The Hartree–Fock weight in NHCHCHCHCHCHCHNH, from energy moments

C₆H₈N₂ is the planar all-trans zigzag NH–CH–CH–CH–CH–CH–CH–NH, numbered 1 to 8 in that order. Its chain bonds lie in the yz plane at ±30° to +y, with the even atoms towards +z, and all its angles are 120°, with the zigzag continued by the H on N1 and the H on N8. Its bonds, and their symmetric copies, are N1–C2 = 1.28, C2–C3 = 1.46, C3–C4 = 1.36, C4–C5 = 1.45, N–H = 1.01 and C–H = 1.09 Å. Ĥ is the Coulomb Hamiltonian of 8 π electrons (50 more are frozen) in 8 orbitals: π₁² π₂² π₃² π₄² of Hartree–Fock (RHF) in cc-pVDZ, and the 4 virtual π combinations closest to the STO-3G space. Its rounded integrals define a finite-basis problem, not the continuum one. Energies are in mEh, with totals counted from E(RHF) = −340.719 Eh. The Fock levels are π₁ −499 (15% each on C4 and C5), π₂ −472 (21% each on C2 and C7), π₃ −409 (19% each on N1 and N8), π₄ −308 (24% each on C3 and C6), π₅ 133 (18% each on C3 and C6), π₆ 245 (19% each on C2 and C7), π₇ 345 (21% each on C2 and C7) and π₈ 408 (21% each on C4 and C5). Percentages are uncertified weights of orbitals on atoms and, below, of vectors in excitations i → a of the RHF determinant (only the largest are listed).

ψ is the lowest of 900 ¹Ag states (in C₂h), with energy E₀. Bound w = |⟨Φ|ψ⟩|², for the RHF determinant Φ, from its Lanczos coefficients a_k (diagonal) and b_k, which encode its energy moments, and a sharp floor under the second level. Bounds are rounded outwards. Widths are taken from the printed bounds; other table entries, intermediate steps and diagnostics use unrounded values.

As exceptions, (V/D)², the share of the variance and the share of the slack come from the printed numbers.

The second ¹Ag level (25% π₄² → π₅²), rounded down, is β = 165. A verified Cholesky factorization of Ĥ − β plus a rank-one term proves that only ψ lies below it (this step needs the whole matrix, and is not timed below). So w is Φ's whole weight below 165. These are the heaviest excitations in ψ, each with the norm V and mean energy D of its part of ĤΦ, and the first-order weight (V/D)² (all uncertified):
excitation | coupling V | energy D | (V/D)² | weight in ψ
π₄² → π₅² | 57 | 495 | 0.013 | 0.018
π₃ π₄ → π₅ π₆ | 72 | 832 | 0.0075 | 0.017
π₁ π₄ → π₅ π₈ | 73 | 1042 | 0.0049 | 0.011
π₂ π₄ → π₅ π₇ | 61 | 949 | 0.0041 | 0.0089
π₂ π₃ → π₆ π₇ | 71 | 1257 | 0.0032 | 0.0078

Their V² make up 28% of the variance, b₁² = 282.78². With a₁ = 0, Cantelli's inequality gives w ≥ 165²/(165² + 282.78²) ≈ 0.253. Next, a₂ = 760.99, so the Ritz values are 380.495 ∓ √(380.495² + 282.78²) = −93.57 and 854.56. As E₀ is below the first, averaging (Ĥ − 854.56)² in Φ gives w ≤ (282.78² + 854.56²)/948.13² ≈ 0.902 (Gauss). For the other side, the pivots of the Lanczos matrix minus β start from d₁ = −165, with d₂ = 760.99 − 165 + 282.78²/165 = 1080.6. Closing the chain with a* = β + b₂²/d₂ = 165 + 404.05²/1080.6 = 316.1 makes β an eigenvalue, with the levels −144.9, 165 and 1057 (Gauss–Radau) and the lowest eigenvector (1, −0.5125, 0.4492). No spectrum with these moments has less weight below β (Chebyshev–Markov–Stieltjes), so w ≥ 1/(1 + 0.5125² + 0.4492²) ≈ 0.682.

Repeating this for 9 steps (6 ms to find a_k and b_k), the lowest levels also enclose E₀ (Lehmann, Ritz). The last column uses the uncertified w = 0.8542:
k | a_k | b_k | d_k | a* | E₀ ≥ | E₀ ≤ | w ≥ | w ≤ | width/(1 − w)
1 | 0 | 283 | −165 | −320 | −484.7 | 0 | 0.253 | 1 | 5.1
2 | 761 | 404 | 1081 | 316 | −145.0 | −93.5 | 0.682 | 0.902 | 1.5
3 | 1356 | 564 | 1040 | 471 | −114.4 | −105.8 | 0.817 | 0.869 | 0.36
4 | 1571 | 818 | 1100 | 774 | −110.2 | −107.9 | 0.843 | 0.861 | 0.12
5 | 1711 | 830 | 937 | 900 | −109.36 | −108.64 | 0.8502 | 0.8567 | 0.045
6 | 2093 | 885 | 1194 | 821 | −109.06 | −108.85 | 0.8529 | 0.8552 | 0.016
7 | 1846 | 849 | 1026 | 867 | −108.980 | −108.916 | 0.85380 | 0.85457 | 0.0053
8 | 1958 | 1023 | 1090 | 1124 | −108.959 | −108.936 | 0.85405 | 0.85437 | 0.0022
9 | 2103 | 1079 | 979 | 1354 | −108.9535 | −108.9445 | 0.85412 | 0.85427 | 0.0010

At k = 3, 72% of the slack is in the lower bound, whose spectrum puts 0.083 at 165. The true second level has 0.0033, and the heaviest excited levels have 0.024 at 372 (30% π₃ → π₅), 0.016 at 645 (10% π₁ → π₇) and 0.036 at 654 (9.3% π₃² → π₅²), uncertified. Lowering β to 28 or −54 would leave w ≥ 0.718 or 0.384. Knowing E₀ = −108.95 would give Eckart's w ≥ 165/273.95 ≈ 0.602, and Gordon's w ≤ 1/(1 + (108.95/282.78)²) ≈ 0.871, and then [0.824, 0.859] at k = 2, [0.8493, 0.8555] at k = 3 and [0.8527, 0.8546] at k = 4.

Varying C2–C3, with new orbitals each time:
C2–C3 | b₁ | a₂ | b₂ | β | w ≥ (Cantelli) | w at k = 2 | w later | heaviest excitation
1.30 Å | 280 | 780 | 431 | 122 | 0.159 | [0.607, 0.907] | [0.8439, 0.8464] at k = 7 | 2.9% π₃ π₄ → π₅ π₆
1.46 Å | 283 | 761 | 404 | 165 | 0.253 | [0.682, 0.902] | [0.8529, 0.8552] at k = 6 | 1.8% π₄² → π₅²
1.60 Å | 285 | 749 | 392 | 190 | 0.307 | [0.711, 0.898] | [0.8531, 0.8574] at k = 5 | 1.5% π₄² → π₅²
1.80 Å | 288 | 738 | 384 | 206 | 0.338 | [0.724, 0.895] | [0.8530, 0.8561] at k = 5 | 1.5% π₄² → π₅²